Ground state of 14 particles with the logarithmic repulsion −ln r in a 2D harmonic trap

14 identical classical particles move in 2 dimensions, each with the energy U = ρ²/2 at distance ρ from the centre. Each of the 91 pairs adds v = −ln r, with r the straight-line distance. Enclose the lowest energy E₀ over all configurations.

Bounds, including the cost of any other n, are rounded outwards (lower ones down, upper ones up). Gaps come from the printed bounds.

The tangent in r² at r = 3.75 gives v ≥ −0.82176 − 0.035556r² (rounded outwards). As Σ_pairs r² ≤ 14 Σρ², each particle is left with U − 0.497784ρ² ≥ 0, and E₀ ≥ −74.8. A regular 14-gon at ρ = 2.55 has the distances 1.135, 2.213, 3.18, 3.987, 4.595, 4.972, 5.1. Unrounded, they give v = −0.1265, −0.7943, −1.157, −1.383, −1.525, −1.604, −1.629, with U = 3.25125, so E₀ ≤ −58.14.

The best of 600 numerical descents (2 mirror lines), with its particles grouped by ρ, and with distances and energies from the unrounded positions:
particles | ρ | azimuths φ (°) | nearest r | ΣU | Σv within
4 | 1.23 to 1.24 | 36 126 216 306 | 1.746 | 3.04758 | −4.03612
10 | 2.85 to 2.98 | 0 36 73 108 145 180 216 253 288 325 | 1.75 to 1.76 | 42.45242 | −59.64075
Pairs between rows add −42.78926. The total, verified and rounded up, gives E₀ ≤ −60.9661.

Let K(x, x′) = Σ_m K_m(ρ, ρ′) cos m(φ − φ′). If each K_m is a positive semidefinite form in a few functions of ρ, then Σ_ij K, with i = j included, is a sum of squares. Subtracting it and sharing the one-body terms among the pairs gives E₀ ≥ 91 min [v − 2K(x, x′) + W(x) + W(x′)] with W = [U − K(x, x)]/13. With functions adapted to the trial configuration above, a semidefinite program picks K at sampled positions, and the minimum is then bounded rigorously on small cells, and far out by the growth of U. Its dual, the relaxed optimum, is a pair distribution that no configuration need have. The table gives its (uncertified) particle count and mean ρ in zones cut midway between the rows above. Gaps are relative to 14a|v′(a)| = 14.0, with a = 1.75 the median nearest distance.
functions for m = 0, 1, … | relaxed optimum | lower bound | gap | seconds
3 1 1 1 | 6.26 at 1.52, 7.74 at 3.18 | −64.74 | 27% | 6.6
4 2 2 1 1 1 | 3.53 at 1.2, 10.47 at 2.78 | −61.654 | 4.9% | 7.1
5 3 3 2 2 2 1 1 1 | 3.94 at 1.25, 10.06 at 2.89 | −61.069 | 0.74% | 7.4
7 5 5 4 4 3 3 2 2 1 1 1 | 3.99 at 1.23, 10.01 at 2.91 | −60.9721 | 0.043% | 11
9 7 6 6 6 5 5 4 4 3 3 3 2 2 1 1 1 1 | 4 at 1.24, 10 at 2.91 | −60.9703 | 0.030% | 12

A harmonic costs nothing on a thin ring where its own sum vanishes. On the trial's largest row, the unrounded angles give Σ_ij cos m(φ − φ′) = 0, 0.0003, 0, 0.05, 0, 0.11, 0, 0.003, 0, 99.39, 0, 0.02, 0, 0.59 for m = 1 to 14. Most of the best kernel's gap of 0.0042 is lost in passing from sampled positions to whole cells.

The number n of particles with ρ < 2.0625 is 4 in the trial and 4 in the best kernel's relaxed optimum. Once n is fixed, pairs with two, one or no particles there can have separate minima. For n = 4 a new kernel gives 6 × (−0.6702149) + 40 × (−0.6697275) + 45 × (−0.6702006) ≥ −60.9695. One more kernel is made for n = 0 to 3 together and one for n = 5 to 14 together (44 s in all), and each n takes the best bound from any kernel, the earlier ones included:
n | E, at least
0 to 1 | −60.7128
2 | −60.7872
3 | −60.8858
4 | −60.9695
5 | −60.8979
6 | −60.8089
7 to 14 | −60.7256
Every ground state thus has n = 4, and any other n costs at least 0.068 more. In all, −60.9695 ≤ E₀ ≤ −60.9661, a gap of 0.024% against the tangent's 99%.